Order of two Bloch levels at X in an orthorhombic lattice with space group Pmmm

A particle in the infinite continuum has H = −∇² + V, with

V = −0.4 C₁ + 0.2 C₂ + 0.3 C₃
C₁ = cos x
C₂ = cos x cos z
C₃ = cos y cos z

The coordinates are the phases bᵢ·r of the cell's reciprocal basis, so ∇² = ∂x² + 1.5∂y² + 2∂z², with energies in units of ħ²b₁²/2m. Reciprocal vectors G = (h, j, l) have integer entries, and |G|² = h² + 1.5j² + 2l².

At Bloch vector k = (1/2, 0, 0), sector A is even under (x, y, z) → (x, −y, z), and odd under (−x, y, z) and (−x, −y, −z). Sector B is even under (−x, y, z), (x, −y, z) and (x, −y, −z). Bound their lowest levels, E_A and E_B, and Δ = E_B − E_A.

Bounds are rounded outwards (lower ones down, upper ones up). Percentages, and bounds on Δ for this V, come from the printed numbers.

Term by term, V ≥ v = −(0.4×1 + 0.2×1 + 0.3×1) = −0.9.

Sector A has symmetrized waves of kinetic energy 0.25, 1.75, 2.25, …, of which eight are needed.

function | kinetic energy t | mean square
f₁ = sin(x/2) | 0.25 | 1/2
f₂ = sin(3x/2) | 2.25 | 1/2
f₃ = sin(x/2) cos z | 2.25 | 1/4
f₄ = sin(x/2) cos y cos z | 3.75 | 1/8
f₅ = sin(3x/2) cos z | 4.25 | 1/4
f₆ = sin(3x/2) cos y cos z | 5.75 | 1/8
f₇ = sin(5x/2) | 6.25 | 1/2
f₈ = sin(5x/2) cos z | 8.25 | 1/4

C₁f₁ = −(1/2) f₁ + (1/2) f₂
C₂f₁ = −(1/2) f₃ + (1/2) f₅
C₃f₁ = f₄
Vf₁ = 0.2 f₁ − 0.2 f₂ − 0.1 f₃ + 0.3 f₄ + 0.1 f₅
C₁f₂ = (1/2) f₁ + (1/2) f₇
C₂f₂ = (1/2) f₃ + (1/2) f₈
C₃f₂ = f₆
Vf₂ = −0.2 f₁ + 0.1 f₃ + 0.3 f₆ − 0.2 f₇ + 0.1 f₈

So f₁ has energy θ = 0.25 + 0.2 = 0.45, and squared couplings (after normalization) w₂ = 0.2² = 0.04, w₃ = 0.1²/2 = 0.005, w₄ = 0.3²/4 = 0.0225 and w₅ = 0.1²/2 = 0.005. Orthogonal to f₁ and f₂, H ≥ t + v ≥ 1.75 − 0.9 = 0.85. So E = 0.4128 is a lower bound if the Schur complement of H − E on f₁ and f₂ is nonnegative. Each other function lowers that by at most the product of its couplings over t + v − E, which leaves 1/2 × [[a, b], [b, c]], with
a = 0.0372 − 0.005/0.9372 − 0.0225/2.4372 − 0.005/2.9372 ≥ 0.02093
c = 1.8372 − 0.005/0.9372 − 0.0225/4.4372 − 0.04/4.9372 − 0.005/6.9372 ≥ 1.81797
|b| = |−0.2 + 0.005/0.9372| ≤ 0.19467
As a > 0 and ac ≥ b², E_A ≥ 0.4128. From above, f₁ + u f₂ has energy (0.45 − 0.4 u + 2.25 u²)/(1 + u²), and u = 0.11 gives E_A ≤ 0.4281.

Sector B starts at t = 0.25, 1.75, 2.25, …, of which eight are needed.

function | t | mean square
g₁ = cos(x/2) | 0.25 | 1/2
g₂ = cos(3x/2) | 2.25 | 1/2
g₃ = cos(x/2) cos z | 2.25 | 1/4
g₄ = cos(x/2) cos y cos z | 3.75 | 1/8
g₅ = cos(3x/2) cos z | 4.25 | 1/4
g₆ = cos(3x/2) cos y cos z | 5.75 | 1/8
g₇ = cos(5x/2) | 6.25 | 1/2
g₈ = cos(5x/2) cos z | 8.25 | 1/4

C₁g₁ = (1/2) g₁ + (1/2) g₂
C₂g₁ = (1/2) g₃ + (1/2) g₅
C₃g₁ = g₄
Vg₁ = −0.2 g₁ − 0.2 g₂ + 0.1 g₃ + 0.3 g₄ + 0.1 g₅
C₁g₂ = (1/2) g₁ + (1/2) g₇
C₂g₂ = (1/2) g₃ + (1/2) g₈
C₃g₂ = g₆
Vg₂ = −0.2 g₁ + 0.1 g₃ + 0.3 g₆ − 0.2 g₇ + 0.1 g₈

Here θ = 0.25 − 0.2 = 0.05, and w₂ = 0.2² = 0.04, w₃ = 0.1²/2 = 0.005, w₄ = 0.3²/4 = 0.0225 and w₅ = 0.1²/2 = 0.005. Keeping g₁ and g₂, with E = 0.018 below 1.75 − 0.9:
a = 0.032 − 0.005/1.332 − 0.0225/2.832 − 0.005/3.332 ≥ 0.0188
c = 2.232 − 0.005/1.332 − 0.0225/4.832 − 0.04/5.332 − 0.005/7.332 ≥ 2.2154
|b| = |−0.2 − 0.005/1.332| ≤ 0.20376
As a > 0 and ac ≥ b², E_B ≥ 0.018. From above, g₁ + u g₂ has energy (0.05 − 0.4 u + 2.25 u²)/(1 + u²), and u = 0.09 gives E_B ≤ 0.0320.

So far −0.4101 ≤ Δ ≤ −0.3808, which already puts B lower. Now let P project on a sector's n functions of least kinetic energy, listed above or not. Ritz's upper bound ignores the rest. Schur's lower bound keeps the couplings to them, but lowers V to −0.9 among them. Aronszajn's lowers W = V + 0.9 ≥ 0 to WP(PWP)⁻¹PW, and also bounds the second level, which Temple's inequality needs.

sector | n | Ritz (upper) | Schur | Aronszajn | Temple | (upper − best lower)/splitting | time
A | 1 | 0.450 | 0.392 | 0.394 | 0.268 | 14% | 5 ms
A | 4 | 0.427 | 0.415 | 0.415 | 0.407 | 3.0% | 4 ms
A | 10 | 0.418494 | 0.418463 | 0.418463 | 0.418339 | 0.0078% | 5 ms
A | 22 | 0.41846755 | 0.41846665 | 0.41846665 | 0.41845958 | 0.00023% | 6 ms
B | 1 | 0.050 | 0.007 | 0.009 | −0.041 | 10% | 4 ms
B | 4 | 0.0291 | 0.0191 | 0.0194 | 0.0089 | 2.4% | 4 ms
B | 10 | 0.021071 | 0.021040 | 0.021040 | 0.020906 | 0.0078% | 4 ms
B | 22 | 0.02104340 | 0.02104250 | 0.02104250 | 0.02103529 | 0.00023% | 5 ms

Hence −0.39742505 ≤ Δ ≤ −0.39742325, and B is lower. Among all the levels at this k (uncertified), E_A is band 2 and E_B is band 1.

First-order perturbation theory gives Δ = −0.4. Second order gives 0.45 − 0.045/2 − 0.0225/3.5 − 0.005/4 ≈ 0.4198 for A, which is provably too high, by about 0.34% of |Δ|. For B it gives 0.05 − 0.045/2 − 0.0225/3.5 − 0.005/4 ≈ 0.0198, which is provably too low, by about 0.31% of |Δ|.

With λV in place of V, second order predicts Δ ≈ −0.4 λ.

λ | predicted | certified Δ
−1 | 0.400 | [0.397, 0.398]
0.25 | −0.100 | [−0.1000, −0.0999]
0.5 | −0.200 | [−0.200, −0.199]
1 | −0.400 | [−0.398, −0.397]
2 | −0.800 | [−0.781, −0.780]
4 | −1.60 | [−1.48, −1.47]